# Completing a square for each off-diagonal term: 5 electrons in 5 orbitals of V(CN)O⁻

V(CN)O⁻, linear at the metal. It lies along z. Bond lengths in Å: V–O 1.64. We keep 5 electrons in 5 localized ROHF/def2-SVP orbitals of the quartet, and freeze the other 40. Filled in the mean field: 1 = πx(V–O). Half filled: 2 = sd(V), 3 = dxy(V), 4 = dx²−y²(V). Empty: 5 = πx*(V–O). Only the repulsion integrals that round to at least 30 millihartree in size are kept, and the mean field of the others is included in h.

H = Σ h_pq E_pq + ½ Σ (pq|rs) (E_pq E_rs − δ_qr E_ps), where E_pq = a†_p↑ a_q↑ + a†_p↓ a_q↓. It is defined by these rounded integrals, in units of 10 millihartree, with h_pq = h_qp and (pq|rs) = (qp|rs) = (rs|pq). Any others are zero.
h11 = −175, h22 = −156, h33 = −202, h44 = −202, h55 = −192, h15 = −14
(11|11) = 63, (11|22) = 29, (11|33) = 33, (11|44) = 33, (11|55) = 40, (22|22) = 37, (22|33) = 46, (22|44) = 46, (22|55) = 44, (33|33) = 72, (33|44) = 69, (33|55) = 62, (44|44) = 72, (44|55) = 62, (55|55) = 64
(15|15) = 8
(11|15) = −11, (22|15) = 5, (33|15) = 10, (44|15) = 10, (55|15) = 7

Proved bounds are rounded outwards, the gaps between them come from the printed numbers, and a number after “at most” is rounded up. Means, estimates and other approximate numbers below are rounded one at a time, so a list of them can miss its exact total in the last digit, and one that shows as zero may just be small. The bounds and gains that are used to compare choices come from unrounded coefficients, so a proof with rounded ones can differ from them. Choices that are combined are tuned again together, so their gains do not simply add.

The aim is to bound the lowest energy E with four up and one down electron from below, by using the Cauchy–Schwarz inequality to trade every term that moves electrons for terms that only count them.

## A trial state

H is small enough to diagonalize numerically, so we use the ground state and its energy to choose a short trial state, allowing up to nine configurations and 30 determinants in all. For an upper bound, mix these configurations, where |2↑↑↑0⟩ means a†_1↑ a†_1↓ a†_2↑ a†_3↑ a†_4↑ acting on the vacuum, and so on:
φ1 = |2↑↑↑0⟩
φ2 = |0↑↑↑2⟩
φ3 = |↑↑↑↑↓⟩ − |↓↑↑↑↑⟩
The determinant |2↑↑↑0⟩ has the energy −2·175 − 156 − 202 − 202 + 63 + 2·29 + 2·33 + 2·33 + 46 + 46 + 69 = −496. By the Slater–Condon rules, the lower triangle of ⟨φi|H + 496|φj⟩ is
φ1: 0
φ2: 8, 113
φ3: 0, −36, 82
Take ψ = 50 φ1 − 4 φ2 − 2 φ3. Then ⟨ψ|H + 496|ψ⟩ = −1640 and ⟨ψ|ψ⟩ = 2524, so E ≤ −496 − 1640/2524 ≤ −496.64.

## The terms to pay for

Write a1 = a_1↑ and b1 = a_1↓, x1 = a1†a1 and y1 = b1†b1 for their occupations, x1′ = 1 − x1, and so on. Let D be the part of H that is diagonal in these occupations. Measured from −496, D has the values
|2↑↑↑0⟩ 0, |2↑↑0↑⟩ 7, |2↑0↑↑⟩ 7, |20↑↑↑⟩ 10, |↑2↑0↑⟩ 17, |↑20↑↑⟩ 17, |↑2↑↑0⟩ 19, |↑↓↑↑↑⟩ 25, |↑↑↓↑↑⟩ 25, |↑↑↑↓↑⟩ 25, |↑↑20↑⟩ 28, |↑↑02↑⟩ 28, |↓↑↑↑↑⟩ 33, |↑↑↑↑↓⟩ 33, |↑↑2↑0⟩ 35, |↑↑↑20⟩ 35, |↑↑↑02⟩ 35, |↑↑0↑2⟩ 35, |↑02↑↑⟩ 50, |↑0↑2↑⟩ 50, |↑0↑↑2⟩ 52, |02↑↑↑⟩ 90, |0↑↑↑2⟩ 113, |0↑2↑↑⟩ 120, |0↑↑2↑⟩ 120

The amplitude of a single hop can depend on the other occupations. Wherever the hop can act, we can rewrite it by using x + x′ = 1 and the fixed numbers of electrons: the x′ add up to 1 and the y add up to 1. We choose the form whose pieces will be cheapest, which usually means factors that are rarely 1 in ψ:
a5†a1: −14 − 11 y1 + 5 x2 + 5 y2 + 10 x3 + 10 y3 + 10 x4 + 10 y4 + 7 y5 becomes 16 y2 + 21 y3 + 21 y4 + 18 y5
b5†b1: −14 − 11 x1 + 5 x2 + 5 y2 + 10 x3 + 10 y3 + 10 x4 + 10 y4 + 7 x5 becomes 18 x1′ + 2 x2′ − 3 x3′ − 3 x4′

The rest of H is then Σ t (X + X†), with these terms.

| term | X | t | 2t ⟨X⟩ in ψ |
| --- | --- | --- | --- |
| 1 | a1†b5†b1a5 | 8 | 0.03 |
| 2 | a5†b5†b1a1 | 8 | −1.27 |
| 3 | y2a5†a1 | 16 | 0.00 |
| 4 | y3a5†a1 | 21 | 0.00 |
| 5 | y4a5†a1 | 21 | 0.00 |
| 6 | y5a5†a1 | 18 | −0.11 |
| 7 | x1′b5†b1 | 18 | −0.11 |
| 8 | x2′b5†b1 | 2 | 0.00 |
| 9 | x3′b5†b1 | −3 | 0.00 |
| 10 | x4′b5†b1 | −3 | 0.00 |

## Choosing how to factor each term

If X = ±A†B, and α and β are positive with αβ ≥ t², then
α A†A + β B†B + t (X + X†) = (αA ± tB)†(αA ± tB)/α + (β − t²/α) B†B ≥ 0.
So the term can be traded for −α A†A − β B†B, which is diagonal. In a state where these two have the means p and q, the best ratio is α/β = q/p, and the trade costs 2|t| √(pq). We want the factoring with the smallest pq, among those with at most two fermion operators in each factor. To estimate p and q, use ψ, adding 0.001 to the probability of every determinant, without normalizing again, so that none is free.

Term 1, a1†b5†b1a5:
(b5a1)†(b1a5): ⟨x1y5⟩ ≈ 0.0056 and ⟨x5y1⟩ ≈ 0.0056, which costs about 0.09
−(b1†a1)†(b5†a5): ⟨x1y1′⟩ ≈ 0.0176 and ⟨x5y5′⟩ ≈ 0.0176, which costs about 0.28
(a5†a1)†(b5†b1): ⟨x1x5′⟩ ≈ 0.997 and ⟨y1y5′⟩ ≈ 0.997, which costs about 15.95
(b1†b5)†(a1†a5): ⟨y1′y5⟩ ≈ 0.013 and ⟨x1′x5⟩ ≈ 0.013, which costs about 0.21
−(a5†b5)†(a1†b1): ⟨x5′y5⟩ ≈ 0.0026 and ⟨x1′y1⟩ ≈ 0.0026, which costs about 0.04
(a5†b1†)†(a1†b5†): ⟨x5′y1′⟩ ≈ 0.0056 and ⟨x1′y5′⟩ ≈ 0.0056, which costs about 0.09
Take −(a5†b5)†(a1†b1).

Term 2, a5†b5†b1a1:
(b5a5)†(b1a1): ⟨x5y5⟩ ≈ 0.0103 and ⟨x1y1⟩ ≈ 0.9945, which costs about 1.62
−(b1†a5)†(b5†a1): ⟨x5y1′⟩ ≈ 0.0223 and ⟨x1y5′⟩ ≈ 1.0065, which costs about 2.40
(a1†a5)†(b5†b1): ⟨x1′x5⟩ ≈ 0.013 and ⟨y1y5′⟩ ≈ 0.997, which costs about 1.82
(b1†b5)†(a5†a1): ⟨y1′y5⟩ ≈ 0.013 and ⟨x1x5′⟩ ≈ 0.997, which costs about 1.82
−(a1†b5)†(a5†b1): ⟨x1′y5⟩ ≈ 0.0073 and ⟨x5′y1⟩ ≈ 0.9915, which costs about 1.36
(a1†b1†)†(a5†b5†): ⟨x1′y1′⟩ ≈ 0.0103 and ⟨x5′y5′⟩ ≈ 0.9945, which costs about 1.62
Take −(a1†b5)†(a5†b1).

Term 4, y3a5†a1:
(b3a5)†(b3a1): ⟨x5y3⟩ ≈ 0.004 and ⟨x1y3⟩ ≈ 0.004, which costs about 0.17
−(a1†b3)†(a5†b3): ⟨x1′y3⟩ ≈ 0.001 and ⟨x5′y3⟩ ≈ 0.001, which costs about 0.04
(y3)†(a5†a1): ⟨y3⟩ ≈ 0.005 and ⟨x1x5′⟩ ≈ 0.997, which costs about 2.97
(a1†a5)†(y3): ⟨x1′x5⟩ ≈ 0.013 and ⟨y3⟩ ≈ 0.005, which costs about 0.34
Take −(a1†b3)†(a5†b3).

Term 6, y5a5†a1:
(b5a5)†(b5a1): ⟨x5y5⟩ ≈ 0.0103 and ⟨x1y5⟩ ≈ 0.0056, which costs about 0.27
−(a1†b5)†(a5†b5): ⟨x1′y5⟩ ≈ 0.007 and ⟨x5′y5⟩ ≈ 0.003, which costs about 0.16
(y5)†(a5†a1): ⟨y5⟩ ≈ 0.01292 and ⟨x1x5′⟩ ≈ 0.99708, which costs about 4.09
(a1†a5)†(y5): ⟨x1′x5⟩ ≈ 0.013 and ⟨y5⟩ ≈ 0.013, which costs about 0.47
Take −(a1†b5)†(a5†b5).

## Balancing the squares

Factor the other terms by the same rule. The bound will be the lowest value of what is left of D, so no determinant may be lowered too far. Each proof is tuned with a small margin for rounding and a slight preference for small α and β, which can lower its bound a little. With the ratios that suit ψ, |↓↑↑↑↑⟩ would be left at about −5.3. Shifting the ratios numerically, to make the lowest value as high as possible, gives these.

| term | t | X | α A†A | β B†B | slack in ψ |
| --- | --- | --- | --- | --- | --- |
| 1 | 8 | −(a5†b5)†(a1†b1) | 8 x5′y5 | 8 x1′y1 | 0.05 |
| 2 | 8 | −(a1†b5)†(a5†b1) | 88 x1′y5 | 0.73 x5′y1 | 0.01 |
| 3 | 16 | −(a1†b2)†(a5†b2) | 16 x1′y2 | 16 x5′y2 | 0.00 |
| 4 | 21 | −(a1†b3)†(a5†b3) | 21 x1′y3 | 21 x5′y3 | 0.00 |
| 5 | 21 | −(a1†b4)†(a5†b4) | 21 x1′y4 | 21 x5′y4 | 0.00 |
| 6 | 18 | −(a1†b5)†(a5†b5) | 12.66 x1′y5 | 25.6 x5′y5 | 0.01 |
| 7 | 18 | (a1†b5)†(a1†b1) | 12.66 x1′y5 | 25.6 x1′y1 | 0.01 |
| 8 | 2 | (a2†b5)†(a2†b1) | 2 x2′y5 | 2 x2′y1 | 0.00 |
| 9 | −3 | (a3†b5)†(a3†b1) | 3 x3′y5 | 3 x3′y1 | 0.00 |
| 10 | −3 | (a4†b5)†(a4†b1) | 3 x4′y5 | 3 x4′y1 | 0.00 |

What is left of D is
|2↑↑↑0⟩ −0.73, |2↑↑0↑⟩ 4, |2↑0↑↑⟩ 4, |20↑↑↑⟩ 8, |↑2↑0↑⟩ 17, |↑20↑↑⟩ 17, |↑2↑↑0⟩ 3, |↑↓↑↑↑⟩ 25, |↑↑↓↑↑⟩ 25, |↑↑↑↓↑⟩ 25, |↑↑20↑⟩ 28, |↑↑02↑⟩ 28, |↓↑↑↑↑⟩ −0.6, |↑↑↑↑↓⟩ −0.6, |↑↑2↑0⟩ 14, |↑↑↑20⟩ 14, |↑↑↑02⟩ 32, |↑↑0↑2⟩ 32, |↑02↑↑⟩ 50, |↑0↑2↑⟩ 50, |↑0↑↑2⟩ 50, |02↑↑↑⟩ 74, |0↑↑↑2⟩ −0.32, |0↑2↑↑⟩ 99, |0↑↑2↑⟩ 99
Its lowest value gives E ≥ −496 − 0.73 = −496.73. That is at most 0.09 below the upper bound. The slacks in the table account for 0.08, and determinants that are left above the lowest for 0.00. Rounding accounts for the remaining 0.01.

## Looking for better squares

No ratios can do much better with these squares, because they can't rule out a mixture of determinants with about these probabilities, in which the terms lower the energy by as much as the squares allow:
|2↑↑↑0⟩ 0.984, |↓↑↑↑↑⟩ 0.0039, |↑↑↑↑↓⟩ 0.0039, |0↑↑↑2⟩ 0.0080
These are rounded, and any under 0.000001 are left out, so they may not add up to exactly 1.

A new square can help only if it rules that mixture out.
- Another factoring can help only if its pq is smaller for the mixture.
- Putting 1 = a†a + aa† between A† and B, for any spin orbital, gives factors with one more fermion operator, which lower fewer determinants.
- A square of two products lets its term lower the energy, whatever its sign in ψ. If the term doesn't really lower the energy, add a third product that cancels the other two on ψ. Its cross terms change other terms' coefficients.

For each term, we scan all the other factorings, and all the ways to insert 1 just once in its present factoring, to find which cost least for the mixture. We also scan the terms' factors for a third product that cancels well. The candidates are the most promising few of each kind, judged by their costs and by the terms' signs in ψ.

With the best unrounded ratios, the squares so far give about −496.72. Here are the candidates that the scan picks, with costs from the unrounded probabilities, and each with the rise from that when all the ratios are balanced again (computed, not proved).
1. Factor some of term 1 as (b5a1)†(b1a5). Its cost for the mixture goes from 0.06 to 0.06. Rise: 0.00.
2. Square a5†b5 − a1†b1 − a1†b5 for term 1. That term's full cost for the mixture is 0.06, and it contributes 0.03 in ψ. Rise: 0.07.
3. Factor some of term 2 as (b5a5)†(b1a1). Its cost for the mixture goes from 1.42 to 1.42. Rise: 0.00.
4. Square a1†b5 − a5†b5 + a1†b1 for term 6. That term's full cost for the mixture is 0.20, and it contributes −0.11 in ψ. Rise: 0.07.
5. Square a1†b5 + a1†b1 − a5†b5 for term 7. That term's full cost for the mixture is 0.20, and it contributes −0.11 in ψ. Rise: 0.07.
We add them in turn, largest rise first, and keep up to four that each gain more than 0.03 plus 6% of the gap to the upper bound, both alone and on top of those already kept. If together they close less than 15% of that gap, we keep none.
Take candidate 2, for a bound of about −496.65.

We scan again, and try four candidates, but none raises the bound by as much as 0.01 (computed, not proved).

## The improved proof

With |A|² = A†A, subtract
8|a5†b5 − a1†b1 − a1†b5|², which takes 8 x5′y5 + 8 x1′y1 + 8 x1′y5 from D
That leaves t = 0 for term 1, t = 10 for term 6 and t = 10 for term 7.

| term | t | X | α A†A | β B†B | slack in ψ |
| --- | --- | --- | --- | --- | --- |
| 2 | 8 | −(a1†b5)†(a5†b1) | 97 x1′y5 | 0.66 x5′y1 | 0.00 |
| 3 | 16 | −(a1†b2)†(a5†b2) | 16 x1′y2 | 16 x5′y2 | 0.00 |
| 4 | 21 | −(a1†b3)†(a5†b3) | 21 x1′y3 | 21 x5′y3 | 0.00 |
| 5 | 21 | −(a1†b4)†(a5†b4) | 21 x1′y4 | 21 x5′y4 | 0.00 |
| 6 | 10 | −(a1†b5)†(a5†b5) | 3.93 x1′y5 | 25.5 x5′y5 | 0.00 |
| 7 | 10 | (a1†b5)†(a1†b1) | 3.93 x1′y5 | 25.5 x1′y1 | 0.00 |
| 8 | 2 | (a2†b5)†(a2†b1) | 2 x2′y5 | 2 x2′y1 | 0.00 |
| 9 | −3 | (a3†b5)†(a3†b1) | 3 x3′y5 | 3 x3′y1 | 0.00 |
| 10 | −3 | (a4†b5)†(a4†b1) | 3 x4′y5 | 3 x4′y1 | 0.00 |

What is left of D is
|2↑↑↑0⟩ −0.66, |2↑↑0↑⟩ 4, |2↑0↑↑⟩ 4, |20↑↑↑⟩ 8, |↑2↑0↑⟩ 17, |↑20↑↑⟩ 17, |↑2↑↑0⟩ 3, |↑↓↑↑↑⟩ 25, |↑↑↓↑↑⟩ 25, |↑↑↑↓↑⟩ 25, |↑↑20↑⟩ 28, |↑↑02↑⟩ 28, |↓↑↑↑↑⟩ −0.5, |↑↑↑↑↓⟩ −0.5, |↑↑2↑0⟩ 14, |↑↑↑20⟩ 14, |↑↑↑02⟩ 32, |↑↑0↑2⟩ 32, |↑02↑↑⟩ 50, |↑0↑2↑⟩ 50, |↑0↑↑2⟩ 50, |02↑↑↑⟩ 74, |0↑↑↑2⟩ 0.14, |0↑2↑↑⟩ 99, |0↑↑2↑⟩ 99
Its lowest value gives E ≥ −496 − 0.66 = −496.66. That is at most 0.02 below the upper bound. The slacks in the table account for 0.00, the squares of three products for 0.00, and determinants that are left above the lowest for 0.01. Rounding accounts for the remaining 0.01.

## Result

So −496.66 ≤ E ≤ −496.64 is proved for this Hamiltonian. The window is 0.02 wide (about 0.20 millihartree), against the 0.64 by which the upper bound lies below the lowest determinant. Diagonalizing in floating point gives E ≈ −496.65, which isn't part of the proof.

# The same method for 4 electrons in 4 orbitals of FeOF₃⁺

FeOF₃⁺, tetrahedral at the metal. Bond lengths in Å: Fe–F3, Fe–F4, Fe–F5 1.74. We keep 4 electrons in 4 localized ROHF/def2-SVP orbitals of the triplet, and freeze the other 56. Filled in the mean field: 1 = σ(Fe–F3). Half filled: 2 = d(Fe), 3 = σ*(Fe–F4). Empty: 4 = σ*(F3–Fe–F5). Only the repulsion integrals that round to at least 30 millihartree in size are kept, and the mean field of the others is included in h.

H = Σ h_pq E_pq + ½ Σ (pq|rs) (E_pq E_rs − δ_qr E_ps), where E_pq = a†_p↑ a_q↑ + a†_p↓ a_q↓. It is defined by these rounded integrals, in units of 10 millihartree, with h_pq = h_qp and (pq|rs) = (qp|rs) = (rs|pq). Any others are zero.
h11 = −268, h22 = −293, h33 = −278, h44 = −249, h13 = 7, h14 = 21
(11|11) = 72, (11|22) = 46, (11|33) = 43, (11|44) = 46, (22|22) = 93, (22|33) = 82, (22|44) = 66, (33|33) = 84, (33|44) = 62, (44|44) = 58
(14|14) = 13, (23|23) = 3
(11|14) = 11, (22|13) = −3, (22|14) = −17, (33|13) = −4, (33|14) = −15, (44|14) = −9

The aim is to bound the lowest energy E with three up and one down electron from below, by using the Cauchy–Schwarz inequality to trade every term that moves electrons for terms that only count them.

## A trial state

H is small enough to diagonalize numerically, so we use the ground state and its energy to choose a short trial state, allowing up to nine configurations and 30 determinants in all. For an upper bound, mix these configurations, where |2↑↑0⟩ means a†_1↑ a†_1↓ a†_2↑ a†_3↑ acting on the vacuum, and so on:
φ1 = |2↑↑0⟩
φ2 = |0↑↑2⟩
φ3 = |↑↑↑↓⟩ − |↓↑↑↑⟩
The determinant |2↑↑0⟩ has the energy −2·268 − 293 − 278 + 72 + 2·46 + 2·43 + 82 − 3 = −778. By the Slater–Condon rules, the lower triangle of ⟨φi|H + 778|φj⟩ is
φ1: 0
φ2: 13, 102
φ3: 0, −40, 90
Take ψ = 50 φ1 − 7 φ2 − 3 φ3. Then ⟨ψ|H + 778|ψ⟩ = −4972 and ⟨ψ|ψ⟩ = 2567, so E ≤ −778 − 4972/2567 ≤ −779.93.

## The terms to pay for

Measured from −778, D has the values
|2↑↑0⟩ 0, |2↑0↑⟩ 9, |20↑↑⟩ 14, |↑↓↑↑⟩ 22, |↑↑↓↑⟩ 22, |↑20↑⟩ 25, |↓↑↑↑⟩ 32, |↑02↑⟩ 32, |↑↑↑↓⟩ 32, |↑↑02⟩ 34, |↑2↑0⟩ 35, |↑↑20⟩ 38, |↑0↑2⟩ 38, |0↑↑2⟩ 102, |02↑↑⟩ 113, |0↑2↑⟩ 115

The amplitude of a single hop can depend on the other occupations. Wherever the hop can act, we can rewrite it by using x + x′ = 1 and the fixed numbers of electrons: the x′ add up to 1 and the y add up to 1. We choose the form whose pieces will be cheapest, which usually means factors that are rarely 1 in ψ:
a3†a1: 7 − 3 x2 − 3 y2 − 4 y3 becomes 4 y1 + y2 + 4 y4
b3†b1: 7 − 3 x2 − 3 y2 − 4 x3 becomes 3 x2′ + 4 x3′
a4†a1: 21 + 11 y1 − 17 x2 − 17 y2 − 15 x3 − 15 y3 − 9 y4 becomes −28 y2 − 26 y3 − 20 y4
b4†b1: 21 + 11 x1 − 17 x2 − 17 y2 − 15 x3 − 15 y3 − 9 x4 becomes −20 x1′ + 8 x2′ + 6 x3′

The rest of H is then Σ t (X + X†), with these terms.

| term | X | t | 2t ⟨X⟩ in ψ |
| --- | --- | --- | --- |
| 1 | a1†b4†b1a4 | 13 | 0.09 |
| 2 | a2†b3†b2a3 | 3 | 0.00 |
| 3 | a3†b3†b2a2 | 3 | 0.00 |
| 4 | a4†b4†b1a1 | 13 | −3.54 |
| 5 | y1a3†a1 | 4 | 0.00 |
| 6 | y2a3†a1 | 1 | 0.00 |
| 7 | y4a3†a1 | 4 | 0.00 |
| 8 | x2′b3†b1 | 3 | 0.00 |
| 9 | x3′b3†b1 | 4 | 0.00 |
| 10 | y2a4†a1 | −28 | 0.00 |
| 11 | y3a4†a1 | −26 | 0.00 |
| 12 | y4a4†a1 | −20 | −0.33 |
| 13 | x1′b4†b1 | −20 | −0.33 |
| 14 | x2′b4†b1 | 8 | 0.00 |
| 15 | x3′b4†b1 | 6 | 0.00 |

## Choosing how to factor each term

Term 1, a1†b4†b1a4:
(b4a1)†(b1a4): ⟨x1y4⟩ ≈ 0.0065 and ⟨x4y1⟩ ≈ 0.0065, which costs about 0.17
−(b1†a1)†(b4†a4): ⟨x1y1′⟩ ≈ 0.0125 and ⟨x4y4′⟩ ≈ 0.0125, which costs about 0.33
(a4†a1)†(b4†b1): ⟨x1x4′⟩ ≈ 0.9814 and ⟨y1y4′⟩ ≈ 0.9814, which costs about 25.52
(b1†b4)†(a1†a4): ⟨y1′y4⟩ ≈ 0.0266 and ⟨x1′x4⟩ ≈ 0.0266, which costs about 0.69
−(a4†b4)†(a1†b1): ⟨x4′y4⟩ ≈ 0.0045 and ⟨x1′y1⟩ ≈ 0.0045, which costs about 0.12
(a4†b1†)†(a1†b4†): ⟨x4′y1′⟩ ≈ 0.0065 and ⟨x1′y4′⟩ ≈ 0.0065, which costs about 0.17
Take −(a4†b4)†(a1†b1).

Term 4, a4†b4†b1a1:
(b4a4)†(b1a1): ⟨x4y4⟩ ≈ 0.0221 and ⟨x1y1⟩ ≈ 0.9769, which costs about 3.82
−(b1†a4)†(b4†a1): ⟨x4y1′⟩ ≈ 0.0281 and ⟨x1y4′⟩ ≈ 0.9829, which costs about 4.32
(a1†a4)†(b4†b1): ⟨x1′x4⟩ ≈ 0.0266 and ⟨y1y4′⟩ ≈ 0.9814, which costs about 4.20
(b1†b4)†(a4†a1): ⟨y1′y4⟩ ≈ 0.0266 and ⟨x1x4′⟩ ≈ 0.9814, which costs about 4.20
−(a1†b4)†(a4†b1): ⟨x1′y4⟩ ≈ 0.0201 and ⟨x4′y1⟩ ≈ 0.9749, which costs about 3.64
(a1†b1†)†(a4†b4†): ⟨x1′y1′⟩ ≈ 0.0221 and ⟨x4′y4′⟩ ≈ 0.9769, which costs about 3.82
Take −(a1†b4)†(a4†b1).

Term 10, y2a4†a1:
(b2a4)†(b2a1): ⟨x4y2⟩ ≈ 0.003 and ⟨x1y2⟩ ≈ 0.003, which costs about 0.17
−(a1†b2)†(a4†b2): ⟨x1′y2⟩ ≈ 0.001 and ⟨x4′y2⟩ ≈ 0.001, which costs about 0.06
(y2)†(a4†a1): ⟨y2⟩ ≈ 0.004 and ⟨x1x4′⟩ ≈ 0.981, which costs about 3.51
(a1†a4)†(y2): ⟨x1′x4⟩ ≈ 0.027 and ⟨y2⟩ ≈ 0.004, which costs about 0.58
Take −(a1†b2)†(a4†b2).

Term 12, y4a4†a1:
(b4a4)†(b4a1): ⟨x4y4⟩ ≈ 0.0221 and ⟨x1y4⟩ ≈ 0.0065, which costs about 0.48
−(a1†b4)†(a4†b4): ⟨x1′y4⟩ ≈ 0.0201 and ⟨x4′y4⟩ ≈ 0.0045, which costs about 0.38
(y4)†(a4†a1): ⟨y4⟩ ≈ 0.0266 and ⟨x1x4′⟩ ≈ 0.9814, which costs about 6.46
(a1†a4)†(y4): ⟨x1′x4⟩ ≈ 0.0266 and ⟨y4⟩ ≈ 0.0266, which costs about 1.06
Take −(a1†b4)†(a4†b4).

## Balancing the squares

Factor the other terms by the same rule. With the ratios that suit ψ, |↓↑↑↑⟩ would be left at about −25.1. Shifting the ratios numerically, to make the lowest value as high as possible, gives these.

| term | t | X | α A†A | β B†B | slack in ψ |
| --- | --- | --- | --- | --- | --- |
| 1 | 13 | −(a4†b4)†(a1†b1) | 13.5 x4′y4 | 12.52 x1′y1 | 0.18 |
| 2 | 3 | −(a3†b3)†(a2†b2) | 1.92 x3′y3 | 4.69 x2′y2 | 0.00 |
| 3 | 3 | −(a2†b3)†(a3†b2) | 3 x2′y3 | 3 x3′y2 | 0.00 |
| 4 | 13 | −(a1†b4)†(a4†b1) | 64.6 x1′y4 | 2.62 x4′y1 | 0.24 |
| 5 | 4 | −(a1†b1)†(a3†b1) | 1.89 x1′y1 | 8.48 x3′y1 | 0.01 |
| 6 | 1 | −(a1†b2)†(a3†b2) | x1′y2 | x3′y2 | 0.00 |
| 7 | 4 | −(a1†b4)†(a3†b4) | 0.77 x1′y4 | 21 x3′y4 | 0.01 |
| 8 | 3 | (a2†b3)†(a2†b1) | 3 x2′y3 | 3 x2′y1 | 0.00 |
| 9 | 4 | (a3†b3)†(a3†b1) | 22 x3′y3 | 0.73 x3′y1 | 0.00 |
| 10 | −28 | −(a1†b2)†(a4†b2) | 28 x1′y2 | 28 x4′y2 | 0.00 |
| 11 | −26 | −(a1†b3)†(a4†b3) | 26 x1′y3 | 26 x4′y3 | 0.00 |
| 12 | −20 | −(a1†b4)†(a4†b4) | 19.14 x1′y4 | 20.9 x4′y4 | 0.11 |
| 13 | −20 | (a1†b4)†(a1†b1) | 19.91 x1′y4 | 20.1 x1′y1 | 0.12 |
| 14 | 8 | (a2†b4)†(a2†b1) | 8 x2′y4 | 8 x2′y1 | 0.00 |
| 15 | 6 | (a3†b4)†(a3†b1) | 15 x3′y4 | 2.4 x3′y1 | 0.00 |

What is left of D is
|2↑↑0⟩ −2.62, |2↑0↑⟩ −2.61, |20↑↑⟩ 3, |↑↓↑↑⟩ 17.31, |↑↑↓↑⟩ −1.92, |↑20↑⟩ 21, |↓↑↑↑⟩ −2.51, |↑02↑⟩ 26, |↑↑↑↓⟩ −2.4, |↑↑02⟩ −2, |↑2↑0⟩ 7, |↑↑20⟩ 12, |↑0↑2⟩ 30, |0↑↑2⟩ −2.42, |02↑↑⟩ 84, |0↑2↑⟩ 89
Its lowest value gives E ≥ −778 − 2.62 = −780.62. That is at most 0.69 below the upper bound. The slacks in the table account for 0.67, and determinants that are left above the lowest for 0.00. Rounding accounts for the remaining 0.02.

## Looking for better squares

No ratios can do much better with these squares, because they can't rule out a mixture of determinants with about these probabilities, in which the terms lower the energy by as much as the squares allow:
|2↑↑0⟩ 0.889, |2↑0↑⟩ 0.0076, |↑↓↑↑⟩ 0.0000031, |↑↑↓↑⟩ 0.00021, |↓↑↑↑⟩ 0.035, |↑↑↑↓⟩ 0.032, |↑↑02⟩ 0.0012, |0↑↑2⟩ 0.035
These are rounded, and any under 0.000001 are left out, so they may not add up to exactly 1.

With the best unrounded ratios, the squares so far give about −780.60. Here are the candidates that the scan picks, with costs from the unrounded probabilities, and each with the rise from that when all the ratios are balanced again (computed, not proved).
1. Factor some of term 1 as (a4†b1†)†(a1†b4†). Its cost for the mixture goes from 0.87 to 0.87. Rise: 0.00.
2. Square a4†b4 − a1†b1 + 0.86 a1†b4 for term 1. That term's full cost for the mixture is 0.87, and it contributes 0.09 in ψ. Rise: 0.63.
3. Factor some of term 2 as (b3a2)†(b2a3). Its cost for the mixture goes from 0.00 to 0.00. Rise: 0.00.
4. Square a1†b4 + a4†b4 − 1.3 a1†b1 for term 12. That term's full cost for the mixture is 1.35, and it contributes −0.33 in ψ. Rise: 0.63.
5. Square a1†b4 − a1†b1 + 1.3 a4†b4 for term 13. That term's full cost for the mixture is 1.40, and it contributes −0.33 in ψ. Rise: 0.63.
Take candidate 5, for a bound of about −779.97.

We scan again, and try four candidates, but none raises the bound by as much as 0.01 (computed, not proved).

## The improved proof

With |A|² = A†A, subtract
15.4|a1†b4 − a1†b1 + 1.3 a4†b4|², which takes 15.4 x1′y4 + 15.4 x1′y1 + 26.026 x4′y4 from D
That leaves t = −7.02 for term 1, t = 0.02 for term 12 and t = −4.6 for term 13.

| term | t | X | α A†A | β B†B | slack in ψ |
| --- | --- | --- | --- | --- | --- |
| 1 | −7.02 | −(a4†b4)†(a1†b1) | 7.8 x4′y4 | 6.32 x1′y1 | 0.00 |
| 2 | 3 | −(a3†b3)†(a2†b2) | 3 x3′y3 | 3 x2′y2 | 0.00 |
| 3 | 3 | −(a2†b3)†(a3†b2) | 3 x2′y3 | 3 x3′y2 | 0.00 |
| 4 | 13 | −(a1†b4)†(a4†b1) | 85.4 x1′y4 | 1.98 x4′y1 | 0.01 |
| 5 | 4 | −(a1†b1)†(a3†b1) | 2.41 x1′y1 | 6.64 x3′y1 | 0.01 |
| 6 | 1 | −(a1†b2)†(a3†b2) | x1′y2 | x3′y2 | 0.00 |
| 7 | 4 | −(a1†b4)†(a3†b4) | 0.64 x1′y4 | 25 x3′y4 | 0.01 |
| 8 | 3 | (a2†b3)†(a2†b1) | 3 x2′y3 | 3 x2′y1 | 0.00 |
| 9 | 4 | (a3†b3)†(a3†b1) | 16.9 x3′y3 | 0.95 x3′y1 | 0.00 |
| 10 | −28 | −(a1†b2)†(a4†b2) | 28 x1′y2 | 28 x4′y2 | 0.00 |
| 11 | −26 | −(a1†b3)†(a4†b3) | 26 x1′y3 | 26 x4′y3 | 0.00 |
| 12 | 0.02 | −(a1†b4)†(a4†b4) | 0.01 x1′y4 | 0.04 x4′y4 | 0.00 |
| 13 | −4.6 | (a1†b4)†(a1†b1) | 2.17 x1′y4 | 9.76 x1′y1 | 0.00 |
| 14 | 8 | (a2†b4)†(a2†b1) | 8 x2′y4 | 8 x2′y1 | 0.00 |
| 15 | 6 | (a3†b4)†(a3†b1) | 10.7 x3′y4 | 3.37 x3′y1 | 0.00 |

What is left of D is
|2↑↑0⟩ −1.98, |2↑0↑⟩ −1.96, |20↑↑⟩ 3, |↑↓↑↑⟩ 19, |↑↑↓↑⟩ 2.1, |↑20↑⟩ 21, |↓↑↑↑⟩ −1.89, |↑02↑⟩ 26, |↑↑↑↓⟩ −1.866, |↑↑02⟩ −1.7, |↑2↑0⟩ 7, |↑↑20⟩ 12, |↑0↑2⟩ 30, |0↑↑2⟩ −1.62, |02↑↑⟩ 84, |0↑2↑⟩ 89
Its lowest value gives E ≥ −778 − 1.98 = −779.98. That is at most 0.05 below the upper bound. The slacks in the table account for 0.03, the squares of three products for 0.00, and determinants that are left above the lowest for 0.01. Rounding accounts for the remaining 0.01.

## Result

So −779.98 ≤ E ≤ −779.93 is proved for this Hamiltonian. The window is 0.05 wide (about 0.50 millihartree), against the 1.93 by which the upper bound lies below the lowest determinant. Diagonalizing in floating point gives E ≈ −779.96, which isn't part of the proof.